Exactly solvable pieces for the spin-1 Heisenberg model on the prismatic pentagonal lattice, J = (1/4, 1, 1)

Spins 1 sit on the infinite prismatic pentagonal lattice (the dual of the tiling 3³.4²). Its 2D cell has three sites (A, B1, B2), and B2(−1,0) is B2 shifted by (−1,0) cells. Each cell's five bonds form three symmetry classes:
class 1, J₁ = 1/4: B1–B2, B1–B2(−1,0) (making chains)
class 2, J₂ = 1: A–B1, A–B2(0,−1) (making three-site paths)
class 3, J₃ = 1: A–A(1,0) (making chains)
H = Σ J Sᵢ·Sⱼ counts each bond once, with ħ = 1. Bound the ground-state energy per site, e.

Decimal bounds are rounded outwards (lower ones down, upper ones up). Gaps and percentages come from the printed numbers.

Let cₖ be the mean of ⟨S·S⟩ over class k. The classes have 2/3, 2/3 and 1/3 bonds per site, so e = (1/6)c₁ + (2/3)c₂ + (1/3)c₃. An operator inequality on a small piece, averaged over its symmetry copies, constrains c₁, c₂ and c₃ in any state. Minimizing e under such constraints gives a lower bound. A piece's sites are numbered as listed, and a sum of spins shares its letter with its quantum number.

Single bonds allow −2 ≤ c₁, c₂, c₃ ≤ 1, so e ≥ −7/3, with the optimum c = (−2, −2, −2).

Stars.
(a) On the three-arm star {A, B1, A(1,0), B2(0,−1)}, K = S₂+S₃+S₄ and T = S₁+K give S₁·K = (1/2)T(T+1) − (1/2)K(K+1) − 1, with minimum −4 at (K, T) = (3, 2) (next −3 at (2, 1), then −2 at (1, 0)). Its bonds 1–2, 1–4 (class 2) and 1–3 (class 3) give 2c₂ + c₃ ≥ −4, which the last optimum's −6 violates.
(b) The three-arm star {B1, A, B2, B2(−1,0)} has the levels of (a). Its bonds 1–3, 1–4 (class 1) and 1–2 (class 2) give 2c₁ + c₂ ≥ −4, which the last optimum's −6 violates.
(c) On the four-arm star {A, B1, A(1,0), A(−1,0), B2(0,−1)}, K = S₂+S₃+S₄+S₅ and T = S₁+K give S₁·K = (1/2)T(T+1) − (1/2)K(K+1) − 1, with minimum −5 at (K, T) = (4, 3) (next −4 at (3, 2), then −3 at (2, 1)). Its bonds 1–2, 1–5 (class 2) and 1–3, 1–4 (class 3) give 2c₂ + 2c₃ ≥ −5, which the last optimum's −8 violates.
By (a), (b) and (c), e = (1/4)(2c₂ + c₃) + (1/12)(2c₁ + c₂) + (1/24)(2c₂ + 2c₃) ≥ −1 − 1/3 − 5/24 = −37/24, now at c = (−5/4, −3/2, −1).

Trial states give upper bounds.
Point the spins in a plane, with A at 0°, B1 at 180°, B2 at 75°, and turn them by 165° and 255° per cell along the two axes. Then c₁ = (1/2)cos 90° + (1/2)cos 105°, c₂ = cos 180° and c₃ = cos 165°, so e ≤ −1.0102.
Put B1 and B2 down and A up, reversing with each step along the first axis. Then 1 of 2, 2 of 2 and 1 of 1 bonds are antiparallel, so c = (0, −1, −1) and e ≤ −1.
On each antiparallel bond, with i up and j down, now apply exp(−2iθ SˣᵢSʸⱼ), and write s = sin θ, u = cos θ. These gates commute, and a partner of spin S shortens a site's mean spin by u^(2S). Summing 2S over a site's partners gives m = 8 (A) and 4 (B1, B2). With g = uᵐ⁻¹, a gated bond's ⟨S·S⟩ is multiplied by gᵢgⱼ + s(gᵢ + gⱼ), and any other's by u^(2S) for each partner that its ends don't share:
  c₁ = −(1/2)u⁶ + (1/2)u⁸ − su³
  c₂ = −u¹⁰ − su³ − su⁷
  c₃ = −u¹⁴ − 2su⁷
At s = 0.17, c ≈ (−0.1759, −1.1797, −1.1213) and e ≤ −1.1895.
Or isolate the two-arm star {A, B1, B2(0,−1)}, repeated in every cell. Rotation-averaged ground states make all other bonds vanish. On {A, B1, B2(0,−1)}, K = S₂+S₃ and T = S₁+K give S₁·K = (1/2)T(T+1) − (1/2)K(K+1) − 1, with minimum −3 at (K, T) = (2, 1). So e ≤ (−3)/3 = −1.

Each row keeps the pieces above it, except in the last column. Gaps run from the exact fractions above to the −1.1895 of the gated state, relative to its magnitude.
pieces added | inequalities kept for these pieces (the strongest for each left side) | e ≥ | gap | e ≥ from these and single bonds
single bonds | 6 | −2.3334 | 96% | −2.3334
stars | 8 | −1.5417 | 30% | −1.5417
Of the inequalities kept in all rows together, five aren't printed above, as no bound in the table needs them.

So −1.5417 ≤ e ≤ −1.1895. The gated state leaves slack 0.5193 in (a), 2.4685 in (b) and 0.3980 in (c). Multiplied by 1/4, 1/12 and 1/24, that is 37%, 58% and 5% of the gap of 0.3522. With e ≤ −1.1895, the inequalities above force −1.838 ≤ c₁ ≤ 0.863; c₂ ≤ −0.324; c₃ ≤ 0.932.

Varying J₁ alone also uses:
  2c₁ ≥ −3, from equal weights on the two-arm star {B1, B2, B2(−1,0)}
The bound is then a broken line:
J₁ | optimal c | e ≥
0 to 1 | (−5/4, −3/2, −1) | −4/3 − (5/6)J₁
1 to 2 | (−3/2, −1, −3/2) | −7/6 − J₁